A decomino in the magnetic field B = 2.5

■ · ■ ■
■ ■ ■ ■
■ ■ ■ ·

These unit squares have the origin at the picture's lower left corner. Bound the lowest eigenvalue λ₁ of the continuum (−i∇ − A)², with curl A = B and hard walls.

Bounds, including that on |A|, are rounded outwards (lower ones down, upper ones up). Percentages come from the printed bounds.

The flux is 2.5×10/2π = 3.98 quanta. Take A = B(−0.6y + 0.9, 0.4x − 0.8).

hull corner | A/B | squared
(0, 3) | (−0.9, −0.8) | 1.45
(0, 0) | (0.9, −0.8) | 1.45
(3, 0) | (0.9, 0.4) | 0.97
(4, 1) | (0.3, 0.8) | 0.73
(4, 3) | (−0.9, 0.8) | 1.45

So |A| ≤ 1.21B, and by the triangle inequality no √λₙ moves faster than 1.21 per unit of B. If the bound so carried for level n exceeds Ritz value n − 1, Lehmann–Goerisch restores tight lower bounds below n. Each step thus spends at least one level. At B = 0, where Lehmann–Goerisch starts the chain from Liu's bound on a higher level, 3.1404 ≤ λ₁ ≤ 3.1408. Each row carries one bound to the next field, checks it against the Ritz value below it, and encloses λ₁ there.

at the old B | new B | carried bound | Ritz | λ₁
λ₃₄ ≥ 53.03 | 0.04 | (√53.03 − 0.0484)² ≥ 52.32 | λ₃₃ ≤ 49.67 | 3.140 to 3.141
λ₃₁ ≥ 48.63 | 0.06 | (√48.63 − 0.0242)² ≥ 48.29 | λ₃₀ ≤ 46.85 | 3.140 to 3.142
λ₂₈ ≥ 44.45 | 0.08 | (√44.45 − 0.0242)² ≥ 44.12 | λ₂₇ ≤ 43.27 | 3.141 to 3.142
λ₂₆ ≥ 42.35 | 0.14 | (√42.35 − 0.0726)² ≥ 41.41 | λ₂₅ ≤ 40.51 | 3.142 to 3.143
λ₂₄ ≥ 39.91 | 0.16 | (√39.91 − 0.0242)² ≥ 39.60 | λ₂₃ ≤ 38.63 | 3.142 to 3.144
λ₂₃ ≥ 38.27 | 0.2 | (√38.27 − 0.0484)² ≥ 37.67 | λ₂₂ ≤ 36.79 | 3.144 to 3.145
λ₂₂ ≥ 36.49 | 0.24 | (√36.49 − 0.0484)² ≥ 35.90 | λ₂₁ ≤ 35.31 | 3.146 to 3.147
λ₂₁ ≥ 35.06 | 0.32 | (√35.06 − 0.0968)² ≥ 33.92 | λ₂₀ ≤ 33.48 | 3.150 to 3.152
λ₂₀ ≥ 33.22 | 0.34 | (√33.22 − 0.0242)² ≥ 32.94 | λ₁₉ ≤ 32.52 | 3.152 to 3.153
λ₁₉ ≥ 32.25 | 0.46 | (√32.25 − 0.1452)² ≥ 30.62 | λ₁₈ ≤ 30.10 | 3.161 to 3.163
λ₁₈ ≥ 29.92 | 0.56 | (√29.92 − 0.121)² ≥ 28.61 | λ₁₇ ≤ 28.30 | 3.171 to 3.173
λ₁₇ ≥ 28.09 | 0.6 | (√28.09 − 0.0484)² ≥ 27.57 | λ₁₆ ≤ 27.19 | 3.176 to 3.177
λ₁₆ ≥ 27.04 | 0.68 | (√27.04 − 0.0968)² ≥ 26.04 | λ₁₅ ≤ 25.64 | 3.186 to 3.188
λ₁₅ ≥ 25.51 | 0.78 | (√25.51 − 0.121)² ≥ 24.30 | λ₁₄ ≤ 23.86 | 3.201 to 3.202
λ₁₄ ≥ 23.73 | 0.82 | (√23.73 − 0.0484)² ≥ 23.26 | λ₁₃ ≤ 22.98 | 3.207 to 3.209
λ₁₃ ≥ 22.86 | 0.86 | (√22.86 − 0.0484)² ≥ 22.39 | λ₁₂ ≤ 22.16 | 3.214 to 3.215
λ₁₂ ≥ 21.99 | 1 | (√21.99 − 0.1694)² ≥ 20.42 | λ₁₁ ≤ 20.14 | 3.240 to 3.241
λ₁₁ ≥ 20.07 | 1.14 | (√20.07 − 0.1694)² ≥ 18.58 | λ₁₀ ≤ 18.42 | 3.270 to 3.271
λ₁₀ ≥ 18.36 | 1.32 | (√18.36 − 0.2178)² ≥ 16.54 | λ₉ ≤ 16.33 | 3.314 to 3.315
λ₉ ≥ 16.28 | 1.48 | (√16.28 − 0.1936)² ≥ 14.75 | λ₈ ≤ 14.65 | 3.358 to 3.359
λ₈ ≥ 14.54 | 1.58 | (√14.54 − 0.121)² ≥ 13.63 | λ₇ ≤ 13.54 | 3.388 to 3.390
λ₇ ≥ 13.49 | 1.76 | (√13.49 − 0.2178)² ≥ 11.93 | λ₆ ≤ 11.88 | 3.447 to 3.448
λ₆ ≥ 11.77 | 1.84 | (√11.77 − 0.0968)² ≥ 11.11 | λ₅ ≤ 10.98 | 3.475 to 3.476
λ₅ ≥ 10.91 | 2 | (√10.91 − 0.1936)² ≥ 9.668 | λ₄ ≤ 9.464 | 3.535 to 3.536
λ₄ ≥ 9.425 | 2.4 | (√9.425 − 0.484)² ≥ 6.687 | λ₃ ≤ 6.554 | 3.703 to 3.705
λ₃ ≥ 6.537 | 2.5 | (√6.537 − 0.121)² ≥ 5.932 | λ₂ ≤ 4.889 | 3.75022 to 3.75105

After 26 steps with 1331 quintic functions (19 s), 3.75022 ≤ λ₁ ≤ 3.75105, a width of 0.14% of the magnetic shift, which is about 3.75105 − 3.1404 = 0.61065. Also 4.886 ≤ λ₂ ≤ 4.889. The Landau bound λ₁ ≥ B reaches 67% of λ₁, and the diamagnetic bound, which is the field-free 3.1404, reaches 84%. Uncertified, the field-free state has the position covariance C ≈ [0.508, 0.145; 0.145, 0.228], so its shift B² det C/tr C ≈ 0.805 in the best linear gauge is 1.32 times the true one.